The best shape of cluster for the infinite-U Hubbard model on the square-kagome lattice at n = 2/3

Spin-½ electrons move on an infinite two-dimensional lattice with sites A, B, C, D, E and F in each cell, and the operators c are projected so that no site is doubly occupied. Each cell's bonds, with the far end's cell offset in brackets, are of two types:
  α: A–B, A–C, B–D, C–D
  β: A–E, A–F, B–E, C–F, E–C(1,0), E–D(1,0), F–B(0,1), F–D(0,1)
Each site has four bonds.

  H = −Σ_bonds t T_ij,

with T_ij = Σ_σ (c†_iσ c_jσ + h.c.) and n_i = n_i↑ + n_i↓. Here t = −1. There are n = 2/3 electrons per site, or 4 per cell, and e is the ground-state energy per site.

Which of these clusters of six sites gives the highest lower bound on e? Sites are named by position, so B10 is site B of cell (1,0).
  (a) A00 E00 A10 C10 E10 C20
  (b) A00 B00 D00 F00 A01 B01
  (c) A01 B01 E01 C10 F10 D11
  (d) A00 B00 E00 F00 A10 C10
  (e) A00 B00 D00 F00 B01 D01
  (f) A00 B00 D00 E00 F00 B01
  (g) E01 F10 A11 B11 D11 E11
  (h) E00 A10 B10 C10 D10 E10
  (i) A00 B00 C00 D00 E00 F00

Bounds are rounded outwards (lower ones down, upper ones up), and a tiny safety margin can shift even round values. Gaps come from the printed numbers.

Averaging a ground state over the lattice's symmetries keeps its energy and gives equivalent terms equal means. The equivalent sites are A ~ B ~ C ~ D and E ~ F. So if a cluster operator h has the same total coefficient, for each type of term, as one cell of H − μ Σ n_i, then 6e − 4μ = ⟨h⟩, which is at least the lowest level λ of h over all sectors of particle number and Sᶻ. Each bound has its own best μ, and a cluster's means refer to a mixture of the lowest states of h with the right density. A cell has four α bonds and eight β bonds, so with the sites numbered as listed, equal weights are:
cluster | bonds | shape | weight of a bond (α, β) | of a site (A, E)
(a) | α 34, β 12 24 35 56 | path | 4, 2 | 1, 1
(b) | α 12 23 56, β 14 46 | path | 4/3, 4 | 4/5, 2
(c) | α 12, β 13 23 36 45 56 | triangle, three dangling sites | 4, 8/5 | 1, 1
(d) | α 12 56, β 13 14 23 36 | triangle, three dangling sites | 2, 2 | 1, 1
(e) | α 12 23 56, β 14 45 46 | triangle, three dangling sites | 4/3, 8/3 | 4/5, 2
(f) | α 12 23, β 14 15 24 56 | triangle, three dangling sites | 2, 2 | 1, 1
(g) | α 34 45, β 15 24 25 36 46 | two triangles, one dangling site | 2, 8/5 | 4/3, 2/3
(h) | α 23 24 35 45, β 14 15 26 36 | two triangles, 4-ring | 1, 2 | 1, 1
(i) | α 12 13 24 34, β 15 16 25 36 | two triangles, 4-ring | 1, 2 | 1, 1

Upper bounds come from trial states. Uncorrelated sites, filled at random, have energy 0. A Fermi sea with one fixed spin direction on each site (a net spin of 0.33 per site) gives e ≤ −0.8241. Separate strips holding 11/12 of the bonds, in matrix-product states of bond dimension 50, give e ≤ −0.7938. A gap is the distance from a lower bound to −0.8241, relative to the energy 0.8241 gained over the uncorrelated sites.

Each bound is at its best μ. N lists the particle numbers in one optimal mixture, with uncertified probabilities.
cluster | equal weights | optimized weights | gap | N | seconds
(a) | −1.2171 | −1.1548 | 40% | 4 | 0.1
(b) | −1.2228 | −1.1548 | 40% | 4 | 0.5
(c) | −1.2526 | −1.1480 | 39% | 3 (0.067), 4 (0.863), 5 (0.069), others (0.001) | 0.2
(d) | −1.1446 | −1.0835 | 31% | 4 (0.996), others (0.004) | 0.4
(e) | −1.1501 | −1.0967 | 33% | 4 (0.998), others (0.002) | 0.3
(f) | −1.1446 | −1.0530 | 28% | 4 | 0.4
(g) | −1.0739 | −0.9983 | 21% | 4 (0.92), 5 (0.08) | 0.4
(h) | −1.1615 | −1.1254 | 37% | 4 | <0.1
(i) | −1.0947 | −1.0016 | 22% | 4 | 0.1

Cluster (g) is best either way. More bonds do not settle it: (h) has 8, against 7 in (g). Reweighting helps (c) most, by 0.1046.

The weights of (b), at μ = 2.31, round to
  h = 2 T_12 + 2 T_56 + 4 T_14 + 4 T_46 − 3.47 n_1 − 1.15 n_2 − 1.16 n_5 − 3.46 n_6 − 4.62 n_4.
With 0, 1, 2, … electrons the lowest levels are about 0.00, −9.94, −14.56, −16.168, −16.169, −16.169, −13.86. The proved minimum gives e ≥ [−16.1686 + 2.31 × 4]/6 ≥ −1.1548.

The weights of (i), at μ = 0.97, round to
  h = 3.96(T_12 + T_13)/2 + 0.04(T_24 + T_34)/2 + 7.03(T_15 + T_16)/2 + 0.97(T_25 + T_36)/2 − 3.42 n_1 − 0.46(n_2 + n_3)/2 − 1.94(n_5 + n_6)/2.
The levels are about 0.00, −7.82, −9.19, −9.879, −9.889, −9.868, −5.82. The proved minimum gives e ≥ [−9.8895 + 0.97 × 4]/6 ≥ −1.0016.

For (g), at μ = 1.22, h is the sum over rows of the coefficient times the average of the operators.
operators | equal share | mean at equal shares (uncertified) | optimized coefficient, rounded
T_ij on α bonds, total 4:
  T_34 | 1/2 | −0.49 | 1.45
  T_45 | 1/2 | −0.41 | 2.55
T_ij on β bonds, total 8:
  T_15 | 1/5 | −0.55 | 1.44
  T_24 | 1/5 | −0.41 | 2.56
  T_25 | 1/5 | −0.66 | 0.62
  T_36 | 1/5 | −0.72 | 0.13
  T_46 | 1/5 | −0.56 | 3.25
n_i on A, B, C and D, total −4.88:
  n_3 | 1/3 | 0.71 | −0.36
  n_4 | 1/3 | 0.66 | −3.2
  n_5 | 1/3 | 0.64 | −1.32
n_i on E and F, total −2.44:
  n_1 | 1/3 | 0.75 | −1.22
  n_2 | 1/3 | 0.70 | 0.01
  n_6 | 1/3 | 0.55 | −1.23
The levels are about 0.00, −7.17, −9.78, −10.77, −10.870, −10.868, −7.32. The proved minimum gives e ≥ [−10.8697 + 1.22 × 4]/6 ≥ −0.9983. Equal weights let ⟨T_24⟩ exceed ⟨T_36⟩ by 0.31, and the optimum brings both to about −0.55.

The gap 0.1742 of (g) splits among the terms of H by the difference of their uncertified means:
term | coefficient per site | mean in the bound | in the best trial state | part of the gap
T_ij on α bonds | 2/3 | −0.392 | −0.361 | 0.021
T_ij on β bonds | 4/3 | −0.553 | −0.438 | 0.153

Two shapes can share H, each adding its own λ. Pairing (g) with (d) gives −0.9870, with (c) −0.9920 and with (e) −0.9944, and pairing it with (a), (b), (f), (h) or (i) gains nothing at this precision.

Result: −0.9870 ≤ e ≤ −0.8241, a gap of 20%. The lower bound comes from pairing (g) with (d), by a separate certificate that is not shown.